Classical Heisenberg spins on the cubic lattice of linked octahedra, with J₁, J₂, J₄ and J₅

The infinite cubic lattice of linked octahedra consists of the integer points (x, y, z) with exactly two coordinates divisible by 3, with metric R² = x² + y² + z². Each site has a classical unit vector S in three dimensions, and H = Σ J Sᵢ·Sⱼ, counting each pair once, with couplings labelled by symmetry class.

class | R² | example | pairs per site
1 | 1 | (1,0,0) to (2,0,0) | 1/2
2 | 2 | (1,0,0) to (0,1,0) | 2
4 | 5 | (2,0,0) to (0,1,0) | 4
5 | 8 | (2,0,0) to (0,2,0) | 2

Bound the ground-state energy per site, E₀, for (J₁, J₂, J₄, J₅) = (5, 4, 2, −5), (−5, −2, 1, 1), (12, 8, −7, 1) and (−3, 1, −3, 2).

Decimal bounds are rounded outwards (lower ones down, upper ones up). The field that saturates the spins is rounded up, and gaps come from the printed bounds.

The Luttinger–Tisza method relaxes |S| = 1 on every site to ⟨|S|²⟩ = 1 on average. The energy is then a quadratic form in Fourier modes, so E₀ ≥ min λ(k), where λ is the lowest eigenvalue of Λ = ½ Σ J e^(ik·r), summed over the separations r from one sublattice to another. Here k·r = ux + vy + wz, and the sublattices are those of (0,0,1), (0,1,0), (1,0,0), (0,0,2), (0,2,0) and (2,0,0). The nonzero upper entries are
Λ₁₂ = (1/2)J₂ e^(i(v−w)) + (1/2)J₄(e^(i(v+2w)) + e^(i(−2v−w))) + (1/2)J₅ e^(i(−2v+2w))
Λ₁₃ = (1/2)J₂ e^(i(u−w)) + (1/2)J₄(e^(i(u+2w)) + e^(i(−2u−w))) + (1/2)J₅ e^(i(−2u+2w))
Λ₁₄ = (1/2)J₁ e^(iw)
Λ₁₅ = Λ₂₄ = (1/2)J₂ e^(i(−v−w)) + (1/2)J₄(e^(i(2v−w)) + e^(i(−v+2w))) + (1/2)J₅ e^(i(2v+2w))
Λ₁₆ = Λ₃₄ = (1/2)J₂ e^(i(−u−w)) + (1/2)J₄(e^(i(2u−w)) + e^(i(−u+2w))) + (1/2)J₅ e^(i(2u+2w))
Λ₂₃ = (1/2)J₂ e^(i(u−v)) + (1/2)J₄(e^(i(u+2v)) + e^(i(−2u−v))) + (1/2)J₅ e^(i(−2u+2v))
Λ₂₅ = (1/2)J₁ e^(iv)
Λ₂₆ = Λ₃₅ = (1/2)J₂ e^(i(−u−v)) + (1/2)J₄(e^(i(2u−v)) + e^(i(−u+2v))) + (1/2)J₅ e^(i(2u+2v))
Λ₃₆ = (1/2)J₁ e^(iu)
Λ₄₅ = (1/2)J₂ e^(i(−v+w)) + (1/2)J₄(e^(i(2v+w)) + e^(i(−v−2w))) + (1/2)J₅ e^(i(2v−2w))
Λ₄₆ = (1/2)J₂ e^(i(−u+w)) + (1/2)J₄(e^(i(2u+w)) + e^(i(−u−2w))) + (1/2)J₅ e^(i(2u−2w))
Λ₅₆ = (1/2)J₂ e^(i(−u+v)) + (1/2)J₄(e^(i(2u+v)) + e^(i(−u−2v))) + (1/2)J₅ e^(i(2u−2v))

Symmetric points of the zone, with some exact eigenvalues, are:
k₁ = (0°, 0°, 0°): (J₁ − 2J₂ − 4J₄ − 2J₅)/2 (×2), −J₁/2 (×3), (J₁ + 4J₂ + 8J₄ + 4J₅)/2
k₂ = (60°, 0°, 0°): (J₁ − 2J₂ − 4J₄ − 2J₅)/2, −J₁/2 (×2), J₁/2, and two more
k₃ = (60°, 60°, 0°): −J₁/2, (4J₄ − J₁ − 2J₂ − 2J₅)/2, J₁/2 (×2), and two more
k₄ = (60°, 60°, 60°): (4J₂ + 4J₅ − J₁ − 8J₄)/2, (4J₄ − J₁ − 2J₂ − 2J₅)/2 (×2), J₁/2 (×3)

For (5, 4, 2, −5), in terms of each class's mean C = ⟨Sᵢ·Sⱼ⟩, the energy per site is E = (5/2)C₁ + 8C₂ + 8C₄ − 10C₅ ≥ −57/2. A squared sum of the spins a, b, c, … of a cluster is never negative, and averaging it over the cluster's symmetry images constrains these means. Brackets give the classes of its pairs. Elaborate squares can do better than simple ones, but are listed only where they match the best bound from λ.
On the tetrahedron a (1,0,0), b (2,0,0), c (0,1,0), d (0,0,1) [ab in class 1; ac, ad, cd in 2; bc, bd in 4], ⟨|a + b + c + d|²⟩ = 4 + 2C₁ + 6C₂ + 4C₄, so L₁ = 2 + C₁ + 3C₂ + 2C₄ ≥ 0.
On the 5-site cluster a (1,0,0), b (0,1,0), c (3,1,0), d (0,2,0), e (3,2,0) [bd, ce in 1; ab in 2; ac, ad in 4; ae in 5; bc, de in a further class 6, with R² = 9; be, cd in a further class 7, with R² = 10], ⟨|2a + b + c + d − e|²⟩ = 8 + 4C₂ + 8C₄ − 4C₅, so L₂ = 2 + C₂ + 2C₄ − C₅ ≥ 0.
On the tetrahedron a (1,0,0), b (2,0,0), c (0,2,0), d (0,0,1) [ab in 1; ad in 2; ac, bd, cd in 4; bc in 5], L₃ = ⟨|a + 2b − c + d|²⟩ = 7 + 4C₁ + 2C₂ − 4C₅ ≥ 0. So E + 49/3 = (11/6)L₁ + (13/6)L₂ + (1/6)L₃ + (43/6)(1 − C₅) ≥ 0.
In floating point, λ = −5/2, −11.8417, −16.1748, −25/2 at the symmetric points. The least found is −16.1748, at k₃. A grid of N steps along each reciprocal period misses at most B(2π/N)²/8, where B sums bounds on Λ's second derivatives in those phases. With B = 47/2, the grids N = 8, 64, 8192 (refined only where needed, in interval arithmetic) each have the least λ = −16.17479, and so prove E₀ ≥ −18.0, −16.204, −16.1748, in 1 s.
Collinear spins at azimuth k·r + φ on the site at r (one φ for each sublattice), with k = (0°, 60°, −60°), φ = (0°, −120°, 120°, −120°, 0°, 120°), all at polar angle 90° (as whenever none is given), have C = (−1/3, −1/3, −1/3, 1) and E = −97/6. Noncoplanar spins, optimized in the 24-site cell with periods (3,3,3), (3,−3,3), (−3,3,3) (directions not listed), have C = (−0.36567, −0.31672, −0.34142, 0.99955) and E ≤ −16.1747. So −16.1748 ≤ E₀ ≤ −16.1747. Relative to the size of the upper bound, the gaps were 76% (bonds), 0.98% (squares) and 0.00062% (Luttinger–Tisza, all from the grid and rounding). The lower bound used only ⟨|S|²⟩ = 1, so it holds for every mode. The uniform mode has eigenvalue 17/2, so at magnetization M, E ≥ −16.1748 + 24.6748M², and a field h ≥ 49.35, which adds −hM, saturates the spins.

For (−5, −2, 1, 1), E = −(5/2)C₁ − 4C₂ + 4C₄ + 2C₅ ≥ −25/2.
On (1,0,0), (2,0,0), (0,1,0) [ab in 1; ac in 2; bc in 4], L₄ = ⟨|b + c − a|²⟩ = 3 − 2C₁ − 2C₂ + 2C₄ ≥ 0.
On the sites of L₁, L₅ = ⟨|b + c + d − 2a|²⟩ = 7 − 4C₁ − 6C₂ + 4C₄ ≥ 0.
On the tetrahedron a (1,0,0), b (2,0,0), c (0,2,0), d (0,0,2) [ab in 1; ac, ad in 4; bc, bd, cd in 5], ⟨|a + b + c + d|²⟩ = 4 + 2C₁ + 4C₄ + 6C₅, so L₆ = 2 + C₁ + 2C₄ + 3C₅ ≥ 0.
On (2,0,0), (0,2,0), (0,0,2) [all pairs in class 5], ⟨|a + b + c|²⟩ = 3 + 6C₅, so L₇ = 1 + 2C₅ ≥ 0. So E + 25/4 = (1/2)L₄ + (1/2)L₅ + (1/2)L₆ + (1/4)L₇ ≥ 0.
Here λ = −7/2, −4.1904, −5.8589, −7/2 at the symmetric points. The least found is −5.8589, at k₃. With B = 49/6, the grids N = 8, 64, 8192 each have the least λ = −5.858899, and so prove E₀ ≥ −6.49, −5.8688, −5.8589, in 1 s.
Collinear spins with k = (180°, 0°, −60°), φ = (0°, −60°, 120°, −120°, −60°, 120°) have C = (−1/3, 1, −1/3, −1/3) and E = −31/6. Noncoplanar spins, optimized in the 24-site cell with periods (3,3,3), (3,−3,3), (−3,3,3) (directions not listed), have C = (0.229410, 0.880895, −0.192647, −0.495601) and E ≤ −5.8588. So −5.8589 ≤ E₀ ≤ −5.8588. The gaps were 113% (bonds), 6.7% (squares) and 0.0017% (Luttinger–Tisza, all from the grid and rounding).

For (12, 8, −7, 1), E = 6C₁ + 16C₂ − 28C₄ + 2C₅ ≥ −52.
On (1,0,0), (0,1,0), (0,0,1) [all pairs in class 2], ⟨|a + b + c|²⟩ = 3 + 6C₂, so L₈ = 1 + 2C₂ ≥ 0.
On (2,0,0), (0,1,0), (0,0,1) [bc in 2; ab, ac in 4], L₉ = ⟨|b + c − a|²⟩ = 3 + 2C₂ − 4C₄ ≥ 0. So E + 29 = L₇ + L₈ + 7L₉ + 6(1 + C₁) ≥ 0.
Here λ = −6, −13, −29, −29 at the symmetric points. The least found is −29, at k₃ and k₄.
Coplanar spins with k = (60°, 60°, 60°), φ = (0°, −120°, 120°, 120°, 0°, −120°) have C = (−1, −1/2, 1/2, −1/2) and E = −29. So E₀ = −29. The gaps were 79% (bonds) and 0 (squares).

For (−3, 1, −3, 2), E = −(3/2)C₁ + 2C₂ − 12C₄ + 4C₅ ≥ −39/2.
On a (1,0,0), b (2,0,0), c (0,1,0), d (0,2,0), e (0,0,1), f (0,0,2) [ab, cd, ef in 1; ac, ae, ce in 2; ad, af, bc, be, cf, de in 4; bd, bf, df in 5], ⟨|a − b + c − d + e − f|²⟩ = 6 − 6C₁ + 6C₂ − 12C₄ + 6C₅, so L₁₀ = 1 − C₁ + C₂ − 2C₄ + C₅ ≥ 0.
On a (1,0,0), b (2,0,0), c (0,1,0), d (0,2,0) [ab, cd in 1; ac in 2; ad, bc in 4; bd in 5], ⟨|a + b − c − d|²⟩ = 4 + 4C₁ − 2C₂ − 4C₄ − 2C₅, so L₁₁ = 2 + 2C₁ − C₂ − 2C₄ − C₅ ≥ 0.
On the sites of L₁, ⟨|a + b − c − d|²⟩ = 4 + 2C₁ − 2C₂ − 4C₄, so L₁₂ = 2 + C₁ − C₂ − 2C₄ ≥ 0.
On (2,0,0), (0,2,0), (0,0,1) [ac, bc in 4; ab in 5], L₁₃ = ⟨|a + b − c|²⟩ = 3 − 4C₄ + 2C₅ ≥ 0. So E + 8 = (7/2)L₁₀ + (1/2)L₁₁ + L₁₂ + (1/2)L₁₃ ≥ 0.
Here λ = −15/2, −4.8166, −15/2, −15/2 at the symmetric points. The least found is −15/2, at k₁, k₃ and k₄. With B = 33/2, the grids N = 8, 64, 2048 each have the least λ = −15/2, and so prove E₀ ≥ −8.8, −7.520, −7.5001, in 40 s.
Coplanar spins with k = (60°, 60°, 60°), φ = (0°, 120°, −120°, 120°, −120°, 0°) have C = (−1, −1/2, 1/2, −1/2) and E = −15/2. So −7.5001 ≤ E₀ ≤ −15/2. The gaps were 160% (bonds), 6.7% (squares) and 0.0013% (Luttinger–Tisza, all from the grid and rounding).